Moments of a positive wave function for a hindered plane rotor

(a) A plane rotor has H = −d²/dθ² + V with V = −3 cos 2θ, on 2π-periodic functions and in units of its rotational constant. E₀ is its lowest energy among states odd in θ. Enclose E₀ by the method of Handy and Bessis, with no trial state.
(b) As in (a), with V = −5 cos 2θ.

Bounds are rounded outwards (lower ones down, upper ones up). Gaps and percentages come from the rounded numbers as printed.

(a) Writing ψ = f(θ) sin θ turns H into −∇² + V on f, where ∇²f = f″ + 2f′ cot θ, with weight sin²θ, and V gains the constant 1. With c = cos θ ∈ [−1, 1] and the constant 1 included, V = 4 − 6c².

The lowest eigenfunction f is positive, so μₙ = (c²ⁿ, f) are moments of a positive measure; set μ₀ = 1. Moving H onto the test function gives Eμₙ = (Hc²ⁿ, f), which fixes each next moment.

Eμ₀ = 4μ₀ − 6μ₁ gives μ₁ = (4 − E)/6. As 1 − c² ≥ 0, μ₀ − μ₁ ≥ 0, that is E ≥ −2. As c² ≥ 0, μ₁ ≥ 0, that is E ≤ 4.

Eμ₁ = −2μ₀ + 12μ₁ − 6μ₂ gives μ₂ = (E² − 16E + 36)/36. As c²(1 − c²) ≥ 0, μ₁ − μ₂ ≥ 0, that is −E² + 10E − 12 ≥ 0. Its real zeros are near 1.3944 and 8.61. It is negative on [−2, 1.39], so E₀ > 1.39. By Cauchy–Schwarz, μ₀μ₂ − μ₁² ≥ 0, that is E ≤ 2.5.

Eμ₂ = −12μ₁ + 28μ₂ − 6μ₃ gives μ₃ = (−E³ + 44E² − 412E + 720)/216. By Cauchy–Schwarz with weight 1 − c², (μ₀ − μ₁)(μ₂ − μ₃) − (μ₁ − μ₂)² ≥ 0, that is −4E³ + 29E² + 92E − 288 ≥ 0. Its real zeros are near −3.80, 2.12456 and 8.92. It is negative on [1.39, 2.124], so E₀ > 2.124. By Cauchy–Schwarz with weight c², μ₁μ₃ − μ₂² ≥ 0, that is −4E³ + 65E² − 304E + 396 ≥ 0. Its real zeros are near 2.18964, 4.98 and 9.08. It is negative on [2.19, 2.5], so E₀ < 2.19.

Eμ₃ = −30μ₂ + 52μ₃ − 6μ₄ gives μ₄ = (E⁴ − 96E³ + 2520E² − 19264E + 30960)/1296. By Cauchy–Schwarz with weight c² − c⁴, (μ₁ − μ₂)(μ₃ − μ₄) − (μ₂ − μ₃)² ≥ 0, that is −2E⁵ + 91E⁴ − 1284E³ + 6956E² − 12448E + 5472 ≥ 0. Its real zeros are near 0.647, 2.164762, 8.49, 9.22 and 25.0. It is negative on [2.124, 2.1647], so E₀ > 2.1647. By Cauchy–Schwarz with weight c⁴, μ₂μ₄ − μ₃² ≥ 0, that is −2E⁵ + 111E⁴ − 2112E³ + 16400E² − 49632E + 49680 ≥ 0. Its real zeros are near 2.167118, 3.04, 9.20, 17.0 and 24.1. It is negative on [2.1672, 2.19], so E₀ < 2.1672.

So 2.16470 ≤ E₀ ≤ 2.16720, a gap of 0.048% of the height above the bottom of the well (5.17). Numerically (uncertified) E₀ ≈ 2.165940. On the same scale the lower bounds −2.00000, 1.39000, 2.12400 and 2.16470 miss it by 81%, 15%, 0.81% and 0.024%, and the upper bounds 4.00000, 2.50000, 2.19000 and 2.16720 by 35%, 6.5%, 0.47% and 0.024%.

(b) With c = cos θ ∈ [−1, 1] and the constant 1 included, V = 6 − 10c².

Eμ₀ = 6μ₀ − 10μ₁ gives μ₁ = (6 − E)/10. As 1 − c² ≥ 0, μ₀ − μ₁ ≥ 0, that is E ≥ −4. As c² ≥ 0, μ₁ ≥ 0, that is E ≤ 6.

Eμ₁ = −2μ₀ + 14μ₁ − 10μ₂ gives μ₂ = (E² − 20E + 64)/100. As c²(1 − c²) ≥ 0, μ₁ − μ₂ ≥ 0, that is −E² + 10E − 4 ≥ 0. Its real zeros are near 0.417 and 9.58. It is negative on [−4, 0.4], so E₀ > 0.4. By Cauchy–Schwarz, μ₀μ₂ − μ₁² ≥ 0, that is E ≤ 3.5.

Eμ₂ = −12μ₁ + 30μ₂ − 10μ₃ gives μ₃ = (−E³ + 50E² − 544E + 1200)/1000. By Cauchy–Schwarz with weight 1 − c², (μ₀ − μ₁)(μ₂ − μ₃) − (μ₁ − μ₂)² ≥ 0, that is −4E³ + 19E² + 224E − 564 ≥ 0. Its real zeros are near −6.72, 2.2877 and 9.18. It is negative on [0.4, 2.28], so E₀ > 2.28. By Cauchy–Schwarz with weight c², μ₁μ₃ − μ₂² ≥ 0, that is −4E³ + 79E² − 476E + 776 ≥ 0. Its real zero is near 2.6147. It is negative on [2.62, 3.5], so E₀ < 2.62.

Eμ₃ = −30μ₂ + 54μ₃ − 10μ₄ gives μ₄ = (E⁴ − 104E³ + 2944E² − 24576E + 45600)/10000. By Cauchy–Schwarz with weight c² − c⁴, (μ₁ − μ₂)(μ₃ − μ₄) − (μ₂ − μ₃)² ≥ 0, that is −6E⁵ + 275E⁴ − 3828E³ + 17900E² − 6816E − 44800 ≥ 0. Its real zeros are near −1.25, 2.485943, 9.40, 10.2 and 25.0. It is negative on [2.28, 2.4859], so E₀ > 2.4859. By Cauchy–Schwarz with weight c⁴, μ₂μ₄ − μ₃² ≥ 0, that is −2E⁵ + 125E⁴ − 2776E³ + 25800E² − 98272E + 123200 ≥ 0. Its real zeros are near 2.50596, 4.78 and 9.61. It is negative on [2.506, 2.62], so E₀ < 2.506.

Eμ₄ = −56μ₃ + 86μ₄ − 10μ₅ gives μ₅ = (−E⁵ + 190E⁴ − 11328E³ + 249760E² − 1854496E + 3249600)/100000. As c⁴(1 − c²)³ ≥ 0, μ₂ − 3μ₃ + 3μ₄ − μ₅ ≥ 0, that is E⁵ − 160E⁴ + 8508E³ − 175440E² + 1260416E − 2177600 ≥ 0. Its real zeros are near 2.493021, 9.61, 25.3, 48.5 and 74.1. It is negative on [2.4859, 2.493], so E₀ > 2.493. As c⁶(1 − c²)² ≥ 0, μ₃ − 2μ₄ + μ₅ ≥ 0, that is −E⁵ + 170E⁴ − 9348E³ + 195880E² − 1417376E + 2457600 ≥ 0. Its real zeros are near 2.498160, 9.62, 25.1, 48.3 and 84.5. It is negative on [2.4982, 2.506], so E₀ < 2.4982.

So 2.4930 ≤ E₀ ≤ 2.4982, a gap of 0.069% of the height above the bottom of the well (7.50). Numerically (uncertified) E₀ ≈ 2.49593. On the same scale the lower bounds −4.0000, 0.4000, 2.2800, 2.4859 and 2.4930 miss it by 87%, 28%, 2.9%, 0.13% and 0.039%, and the upper bounds 6.0000, 3.5000, 2.6200, 2.5060 and 2.4982 by 47%, 13%, 1.7%, 0.13% and 0.030%.